Ground-state bootstrap of a triangle of double wells

On the whole of ℝ³, with ħ = 1, H = 0.5p_x² + 0.25p_y² + 0.5p_z² + V and
  V = −0.5(x² + y² + z²) + 0.25(x⁴ + y⁴ + z⁴) + 0.25[(x − y)² + (x − z)²] + 0.25(y − z)² − (x + y + z).
Bound the ground energy E₀ on both sides.

Bounds, including derived ones, are rounded outwards (lower ones down, upper ones up). Widths and growth factors come from the printed numbers, and keep two significant digits.

Expanded, V = 0.25x⁴ + 0.25y⁴ + 0.25z⁴ − 0.5xy − 0.5xz − 0.5yz − x − y − z. The ground state is invariant under (x, z) → (z, x). The partial derivatives of V are
  V_x = x³ − 0.5y − 0.5z − 1
  V_y = y³ − 0.5x − 0.5z − 1
  V_z = z³ − 0.5x − 0.5y − 1
Stationarity, ⟨[H, O]⟩ = 0, gives
  O = xp_x: ⟨p_x²⟩ = ⟨x⁴⟩ − 0.5⟨xy⟩ − 0.5⟨xz⟩ − ⟨x⟩
  O = yp_y: ⟨p_y²⟩ = 2⟨y⁴⟩ − ⟨xy⟩ − ⟨yz⟩ − 2⟨y⟩
  O = p_x: ⟨x³⟩ − 0.5⟨y⟩ − 0.5⟨z⟩ − 1 = 0
  O = p_y: ⟨y³⟩ − 0.5⟨x⟩ − 0.5⟨z⟩ − 1 = 0
  O = 0.5xp_y − yp_x: −⟨x³y⟩ + 0.5⟨xy³⟩ − 0.25⟨x²⟩ − 0.25⟨xz⟩ + 0.5⟨y²⟩ + 0.5⟨yz⟩ − 0.5⟨x⟩ + ⟨y⟩ = 0
So E₀ = ⟨ε⟩, with ε = 0.75x⁴ + 0.75y⁴ + 0.75z⁴ − xy − xz − yz − 1.5x − 1.5y − 1.5z.

Every state has ⟨O†O⟩ ≥ 0, and the ground state also has ⟨O†[H, O]⟩ ≥ 0, as O cannot lower its energy. For O = ∂_x + W, with a polynomial W, these are ⟨P⟩ ≥ 0 and ⟨N⟩ ≥ 0, where
  P = xV_x + W² − W_x, N = ½V_xx − 2WV_x + 0.5W_x² + 0.25W_y² + 0.5W_z², and likewise in the other variables, with their own ⟨p²⟩ from above as the first term of P.

From below:
  O = ∂_x − 1.2 + 0.71x − 0.23y − 0.22z + 0.56x² + 0.03y² + 0.04z²: P₁ = 1.3136x⁴ + 0.0336x²y² + 0.0448x²z² + 0.0009y⁴ + 0.0024y²z² + 0.0016z⁴ + 0.7952x³ − 0.2576x²y − 0.2464x²z + 0.0426xy² + 0.0568xz² − 0.0138y³ − 0.0132y²z − 0.0184yz² − 0.0176z³ − 0.8399x² − 0.8266xy − 0.8124xz − 0.0191y² + 0.1012yz − 0.0476z² − 3.824x + 0.552y + 0.528z + 0.73
  O = ∂_y − 1.9 − 0.3x + 0.99y − 0.3z + 0.07x² + 0.81y² + 0.07z²: P₂ = 0.0049x⁴ + 0.1134x²y² + 0.0098x²z² + 2.6561y⁴ + 0.1134y²z² + 0.0049z⁴ − 0.042x³ + 0.1386x²y − 0.042x²z − 0.486xy² − 0.042xz² + 1.6038y³ − 0.486y²z + 0.1386yz² − 0.042z³ − 0.176x² − 1.594xy + 0.18xz − 2.0979y² − 1.594yz − 0.176z² + 1.14x − 7.382y + 1.14z + 2.62
  O = ∂_z − 1.2 − 0.22x − 0.23y + 0.71z + 0.04x² + 0.03y² + 0.56z²: P₃ = 0.0016x⁴ + 0.0024x²y² + 0.0448x²z² + 0.0009y⁴ + 0.0336y²z² + 1.3136z⁴ − 0.0176x³ − 0.0184x²y + 0.0568x²z − 0.0132xy² − 0.2464xz² − 0.0138y³ + 0.0426y²z − 0.2576yz² + 0.7952z³ − 0.0476x² + 0.1012xy − 0.8124xz − 0.0191y² − 0.8266yz − 0.8399z² + 0.528x + 0.552y − 3.824z + 0.73
  ε − 0.499P₁ − 0.248P₂ − 0.499P₃ − 0.017V_x − 0.015V_y − 0.017V_z = 0.0925x⁴ − 0.0460872x²y² − 0.0471408x²z² + 0.090389y⁴ − 0.0460872y²z² + 0.0925z⁴ − 0.3946064x³ + 0.1033512x²y + 0.1050264x²z + 0.1058574xy² + 0.1050264xz² − 0.39897y³ + 0.1058574y²z + 0.1033512yz² − 0.3946064z³ + 0.4865105x² − 0.2427134xy − 0.2338648xz + 0.539341y² − 0.2427134yz + 0.4865105z² − 0.122016x − 0.20316y − 0.122016z − 1.3293
This equals −1.419 + vᵀGv, where the positive pivots of G's Gaussian elimination show that it is a sum of squares:
  v = (z², y², x², z, y, x, 1), G = [0.0925, −0.0230436, −0.0235704, −0.1973032, 0.0516756, 0.0525132, 0.031; −0.0230436, 0.090389, −0.0230436, 0.0529287, −0.199485, 0.0529287, 0.046; −0.0235704, −0.0230436, 0.0925, 0.0525132, 0.0516756, −0.1973032, 0.031; −0.1973032, 0.0529287, 0.0525132, 0.4245105, −0.1213567, −0.1169324, −0.061008; 0.0516756, −0.199485, 0.0516756, −0.1213567, 0.447341, −0.1213567, −0.10158; 0.0525132, 0.0529287, −0.1973032, −0.1169324, −0.1213567, 0.4245105, −0.061008; 0.031, 0.046, 0.031, −0.061008, −0.10158, −0.061008, 0.0897], pivots ≈ 0.093, 0.085, 0.077, 0.0033, 0.0046, 0.0010, 0.0015
Hence E₀ ≥ −1.419.

From above:
  O = ∂_x + 2x + 0.2y + 0.1z: N₄ = −4x⁴ − 0.4x³y − 0.2x³z + 1.5x² + 2xy + 2xz + 0.2y² + 0.3yz + 0.1z² + 4x + 0.4y + 0.2z + 2.015
  O = ∂_y + 0.2x + 2.7y + 0.2z: N₅ = −0.4xy³ − 5.4y⁴ − 0.4y³z + 0.2x² + 2.7xy + 0.4xz + 1.5y² + 2.7yz + 0.2z² + 0.4x + 5.4y + 0.4z + 1.8625
  O = ∂_z + 0.1x + 0.2y + 2z: N₆ = −0.2xz³ − 0.4yz³ − 4z⁴ + 0.1x² + 0.3xy + 2xz + 0.2y² + 2yz + 1.5z² + 0.2x + 0.4y + 4z + 2.015
  −ε − 0.34N₄ − 0.27N₅ − 0.34N₆ − 1.2V_x − 1.4V_y − 1.2V_z = 0.61x⁴ + 0.136x³y + 0.068x³z + 0.108xy³ + 0.068xz³ + 0.708y⁴ + 0.108y³z + 0.136yz³ + 0.61z⁴ − 1.2x³ − 1.4y³ − 1.2z³ − 0.598x² − 0.511xy − 0.468xz − 0.541y² − 0.511yz − 0.598z² + 1.264x + 0.97y + 1.264z + 1.926925
This is −0.3 plus a sum of squares, whose exact Gram matrix has size 10.
Hence E₀ ≤ 0.3.

Give weight 1 to x, y and z and weight 2 to each momentum. Both conditions, for all O up to a total weight, and stationarity, for products of two such O, form a semidefinite program in the moments. Its least and greatest ⟨H⟩ bound E₀, and its duals are checked exactly. The width between the bounds is relative to the zero-point energy, E₀ − min V ≈ 2.92.

constraints | free moments | lower | upper | width | seconds
⟨V⟩ with position moments only | 21 | −4.2968 | none | — | 0.01
weight 2, without ⟨O†[H, O]⟩ ≥ 0 | 18 | −1.413 | none | — | 0.02
weight 2 (13 operators) | 28 | −1.413 | −0.13 | 0.44 | 0.04
weight 3 (32 operators) | 78 | −1.3800 | −1.3731 | 0.0024 | 0.4
weight 4 (71 operators) | 149 | −1.377695 | −1.377606 | 3.0×10⁻⁵ | 5
weight 5 (140 operators) | 297 | −1.37767936 | −1.37767932 | 1.4×10⁻⁸ | 67

Trial states give E₀ ≤ −1.365 (Hartree product) and E₀ ≤ −1.37767933 (24 oscillator states a variable). The bootstrap's upper bound passes the first at weight 3.

With constraints left out at weight 3, each bound's distance from the opposite end of the best interval, [−1.37767936, −1.37767933], grows by the factor in brackets:

restriction | lower | upper
momenta appear in no product | −1.3824 (×2.0) | −0.78 (×130)
no O above weight 2 mixes variables | −1.3801 (×1.0) | −1.367 (×2.3)
no O above weight 2 mixes three variables | −1.3800 (×1.0) | −1.3731 (×1.0)
⟨O†[H, O]⟩ ≥ 0 only to weight 2, stationarity kept | −1.413 (×15) | −0.13 (×270)
no O of weight 3 acts on y | −1.3857 (×3.5) | −1.296 (×18)

The same constraints bound other means. The further columns are uncertified.

mean of | certified at weight 3 | a loose optimum at weight 2, without ⟨O†[H, O]⟩ ≥ 0 | Hartree product state
x | [1.0892, 1.0923] | 1.08 | 1.10
y | [1.1414, 1.1439] | 1.14 | 1.15
x² | [1.4506, 1.4538] | 1.43 | 1.46
y² | [1.4849, 1.4875] | 1.47 | 1.49
xy | [1.2618, 1.2653] | 1.24 | 1.26
xz | [1.2084, 1.2127] | 1.19 | 1.20
x⁴ | [3.3283, 3.3383] | 3.26 | 3.34
p_x² | [1.0026, 1.0072] | 0.97 | 1.01

The covariance of x and y is in [0.0123, 0.0221], so they are correlated. O = x − z − 0.13x² − 0.05xy + 0.05yz + 0.13z² − 0.01x³ + 0.01z³ has zero mean, ⟨O[H, O]⟩ ≤ 0.4085 and ⟨O²⟩ ≥ 0.2017, so E₁ − E₀ ≤ 2.026 (diagonalization gives 1.313). The variance of y is at least 0.176, so the dipole sum rule makes its polarizability at least 8 × 0.176² ≥ 0.247.